Ground-state phase diagram of the hard-core lattice gas on the ABC-stacked triangular lattice

The infinite ABC-stacked triangular lattice consists of the integer points (x, y, z) with x − y ≡ z mod 3, with metric R² = x² + xy + y² + 4z². Each site has an occupation n = 0 or 1, and H = Σ V nᵢnⱼ − Σ μ nᵢ, counting each pair once, with couplings labelled by symmetry class. No two particles may form a pair of class 1, 2 or 3.

class | R² | example | pairs per site
1 | 3 | (0,0,0) to (1,1,0) | 3
2 | 5 | (0,0,0) to (1,0,1) | 3
3 | 8 | (0,0,0) to (0,2,1) | 3
5 | 11 | (0,0,0) to (2,1,1) | 6
6 | 12 | (0,0,0) to (2,2,0) | 3

Bound the ground-state energy per site, E₀, for all real V₅, V₆ and μ.

With spatial averages θ = ⟨n⟩ and P = ⟨nᵢnⱼ⟩, the energy per site is E = −μθ + 6V₅P₅ + 3V₆P₆. An inequality that holds in every state of a small cluster can be averaged over all the cluster's symmetry images. That makes it a linear constraint on these moments in any configuration, periodic or not. Below, a, b, c, … are the values on a cluster's sites, in order, and brackets give the classes of their pairs.

On the triangle a (0,0,0), b (−1,2,0), c (2,1,1) [ab excluded; ac, bc in class 5], the integer N = a+b−c has ⟨N⟩ = θ and ⟨N²⟩ = 3θ − 4P₅, so N(N−1) ≥ 0 gives L₁ = θ − 2P₅ ≥ 0.
On the octahedron a (0,0,0), b (1,1,0), c (−1,2,0), d (1,0,1), e (−1,1,1), f (0,2,1) [all pairs excluded], only one particle fits, so L₂ = 1 − 6θ ≥ 0.
On a (1,−2,0), b (2,−1,0), c (0,0,0), d (3,0,0), e (1,1,0), f (−1,2,0), g (1,0,1), k (−1,1,1), l (0,2,1), add these lines, whose means follow the arrows:
  2b − (a + c + d + e + f + g) → −4θ
  −3(bk + bl) → −6P₅
  ad + af + df → 3P₆
  ae + cd − 2bf → 0, in a further class 4, with R² = 9
Over 25 allowed states the least sum is −1, so L₃ = 1 − 4θ − 6P₅ + 3P₆ ≥ 0.
On a (1,−1,−1), b (2,0,−1), c (1,−2,0), d (2,−1,0), e (3,0,0), f (−2,1,0), g (−1,2,0), k (0,3,0), l (−1,1,1), m (0,2,1), add:
  c + d + e + f + g + k → 6θ
  −(af + ag + bg + bk + cl + dl + dm + em) → −8P₅
  −(ce + cg + df + dk + eg + fk) → −6P₆
Over 81 allowed states the least sum is 0, so L₄ = 3θ − 4P₅ − 3P₆ ≥ 0.
On a (2,−1,0), b (0,0,0), c (3,0,0), d (1,1,0), e (−1,2,0), f (2,2,0), g (0,3,0), k (3,−1,1), l (1,0,1), m (−1,1,1), o (2,1,1), p (0,2,1), r (1,3,1), s (2,0,2), t (0,1,2), u (1,2,2), add:
  −3(a + b + c + e + f + g) − 9(d + l + o + p) → −54θ
  3(ap + bo + cp + eo + fl + gl) + am + bk + cr + er + fk + gm − 2(kt + ku + ms + mu + rs + rt) → 12P₅
  −3(ag + bf + ce + km + kr + mr) → −18P₆
Over 179 allowed states the least sum is −9, so L₅ = 3 − 18θ + 4P₅ − 6P₆ ≥ 0.

These, with the obvious P₅ ≥ 0 and P₆ ≥ 0, enclose a polytope with 6 vertices. As E is linear, its least value at a vertex bounds E₀ from below.

vertex | k with Lₖ = 0 | θ | P₅ | P₆ | E
I | 1, 4 | 0 | 0 | 0 | 0
II | 1, 2, 3, 4, 5 | 1/6 | 1/12 | 1/18 | (3V₅ + V₆ − μ)/6
III | 2, 3 | 1/6 | 1/18 | 0 | (2V₅ − μ)/6
IV | 2, 5 | 1/6 | 0 | 0 | −μ/6
V | 1, 3 | 1/7 | 1/14 | 0 | (3V₅ − μ)/7
VI | 4, 5 | 1/8 | 0 | 1/8 | (3V₆ − μ)/8

Periodic structures realize these:
I: the empty lattice.
II: particles only where 7x + 2y − z ≡ 0 mod 18 (6-site cell, space group P-1).
III: particles only where 2x − y + z ≡ 0 mod 6 (6-site cell, space group C2/m).
IV: particles only where 2x + z ≡ 0 mod 6 (6-site cell, space group C2/m).
V: particles only where 2x − y ≡ 0 mod 7 (7-site cell, space group R-3).
VI: particles only at (0,0,0), with periods (4,−2,0), (2,2,0), (2,0,2) (8-site cell, space group R-3m).

As all 6 are realized, the bound is always exact. A realized vertex is a ground state wherever no adjacent vertex (in brackets) is lower:
I: 3V₅ + V₆ ≥ μ (II), μ ≤ 0 (IV), 3V₅ ≥ μ (V), 3V₆ ≥ μ (VI).
II: μ ≥ 3V₅ + V₆ (I), V₅ + V₆ ≤ 0 (III), 3V₅ + V₆ ≤ 0 (IV), μ ≥ 3V₅ + 7V₆ (V), 5V₆ + μ ≥ 12V₅ (VI).
III: V₅ + V₆ ≥ 0 (II), V₅ ≤ 0 (IV), 4V₅ + μ ≥ 0 (V).
IV: μ ≥ 0 (I), 3V₅ + V₆ ≥ 0 (II), V₅ ≥ 0 (III), 9V₆ + μ ≥ 0 (VI).
V: μ ≥ 3V₅ (I), 3V₅ + 7V₆ ≥ μ (II), 4V₅ + μ ≤ 0 (III).
VI: μ ≥ 3V₆ (I), 12V₅ ≥ 5V₆ + μ (II), 9V₆ + μ ≤ 0 (IV).

The last table starts from the box in which each moment has its own range, and admits the Lₖ by cluster size. It counts the region's vertices and those that a structure realizes. The searches whose results were kept took 0.3 s, with candidate clusters and inequalities already listed.

inequalities | vertices | realized | relative volume
none | 8 | 1 | 2430
up to 3 sites | 6 | 1 | 607
up to 6 sites | 6 | 2 | 16.9
up to 9 sites | 8 | 5 | 16.8
up to 10 sites | 6 | 5 | 1.23
up to 16 sites | 6 | 6 | 1.00